The ground-state spin of Fe₈ as a sulfide-bridged trigonal prism with both ends capped

All 8 sites are Fe³⁺ (s = 5/2). H = Σ J Sᵢ·Sⱼ over 15 bonds (model values, cm⁻¹):
J = 400 on 2–3, 2–4, 3–4, 5–6, 5–7, 6–7
J = 300 on 2–5, 3–6, 4–7
J = 200 on 1–2, 1–3, 1–4, 5–8, 6–8, 7–8
Without diagonalizing, which total spin from 0 to 20 has the least energy E(S)? M is the total Sᶻ.

Bounds are rounded outwards (lower ones down, upper ones up). Differences and the percentage come from the printed bounds.

Lieb–Mattis fails on the loop 1–2–3–1, with its 3 antiferromagnetic bonds. A best collinear state turns 3, 4, 5, 8 down and frustrates 1–2, 3–4, 5–8, 6–7, for an energy −28125 + 2×7500 = −13125 and |M| = 0.

S(A) sums the spins on the sites A, and a ⊗ b → c gives the sizes of two spins and of their sum. In a coupled state Sᵢ acts as gᵢS(A) (projection theorem), with g = 1 at first. Joining A to B adds the energy K times the product S(A)·S(B), where K = Σ J gᵢgⱼ over the bonds between them:
  Align S(1,7) to 5: g = 1/2.
  Align S(2,6) to 5: g = 1/2.
  Align S(3,5) to 5: g = 1/2.
  Align S(4,8) to 5: g = 1/2.
  S(2,6) with S(3,5), 5 ⊗ 5 → 0: product (0 − 30 − 30)/2 = −30, K = 2×400×(1/2)×(1/2) + 2×300×(1/2)×(1/2) = 350, energy −10500.
  S(1,7) with S(4,8), 5 ⊗ 5 → 0: product (0 − 30 − 30)/2 = −30, K = 2×200×(1/2)×(1/2) + 300×(1/2)×(1/2) = 175, energy −5250.
So min E ≤ −10500 − 5250 = −15750, with S = 0. A matrix-product state certifies E(0) ≤ −16690. Any sector with a lower bound above that is out.

Split H − 1400M into solvable pieces, whose minima add up to a lower bound. M′ is a piece's own M:
  300 S₂·S₅ − 300M′ is least at 5/2 ⊗ 5/2 → 0: 300×(−8.75) − 300×0 = −2625; likewise S₃·S₆ and S₄·S₇
  100 S(2,3,4)² − 300M′ is least at spin 1/2: 100×0.75 − 300×(1/2) = −75; likewise S(5,6,7)²
  100 S(1,2,3,4)² − 800M′ is least at spin 3: 100×12 − 800×3 = −1200; likewise S(5,6,7,8)²
Bonds in several pieces get their full J: 2×200 = 400 on 2–3 (and bonds equivalent by symmetry). The pieces' fields total 800 on 1, 8; 800 + 2×300 = 1400 on 2…7. The field missing on single spins costs at most 2×600×(5/2) = 3000. Subtract the squares' s(s+1) terms, 12250. The sum is −3×2625 − 2×75 − 2×1200 − 3000 − 12250 = −25675, so at M = S, E(S) ≥ −25675 + 1400S. That reaches −16690 at S ≈ 6.42, and excludes S ≥ 7.

A moment bound minimizes ⟨H⟩ requiring only ⟨O†O⟩ ≥ 0 for spin polynomials O of a given degree (at degree 3, scalars and vectors on connected sites), and that S² acts as S(S+1) in the moments used. Optimality adds two facts about a sector's lowest state: ⟨[H, Sᵢ·Sⱼ×Sₖ]⟩ = 0, and ⟨[O, [H, O]]⟩ ≥ 0 for O = Σ c Sᵢ·Sⱼ. Certified bounds on E(S) (costs are for S = 0), with a dash where one wasn't run:
S | multiplets | degree 1 (6 moments, <0.1 s) ≥ | degree 2 (59, <0.1 s) ≥ | + optimality (59, 0.1 s) ≥ | + degree 3 (305, 1 s) ≥ | trial ≤
0 | 2666 | −19251 | −17028 | −16918 | −16717 | −16690
1 | 7700 | −19217 | −16994 | −16889 | −16685 | −16639
2 | 11,900 | −19151 | −16921 | −16811 | −16605 | –
3 | 14,875 | −19051 | −16802 | −16682 | – | –
4 | 16,429 | −18917 | −16619 | – | – | –
5 | 16,576 | −18606 | −16267 | – | – | –
6 | 15,520 | −17994 | −15445 | – | – | –
The spins not listed are already excluded.

Degree 1 removes none; degree 2 removes S = 4, 5 and 6; optimality removes S = 3; degree 3 removes S = 1 and 2. E(0) is enclosed to 27 cm⁻¹ (0.16% of 16690). So the ground state has S = 0, as the collinear state suggests. The lowest level of another spin lies between −16685 + 16690 = 5 and −16639 + 16717 = 78 cm⁻¹ higher.

Uncertified, symmetrized ⟨Sᵢ·Sⱼ⟩ at S = 0 in the last relaxation (trial state in brackets), for one bond of each symmetry class: −1.53 (−1.52) on 1–2, −3.42 (−3.41) on 2–3, −7.41 (−7.42) on 2–5.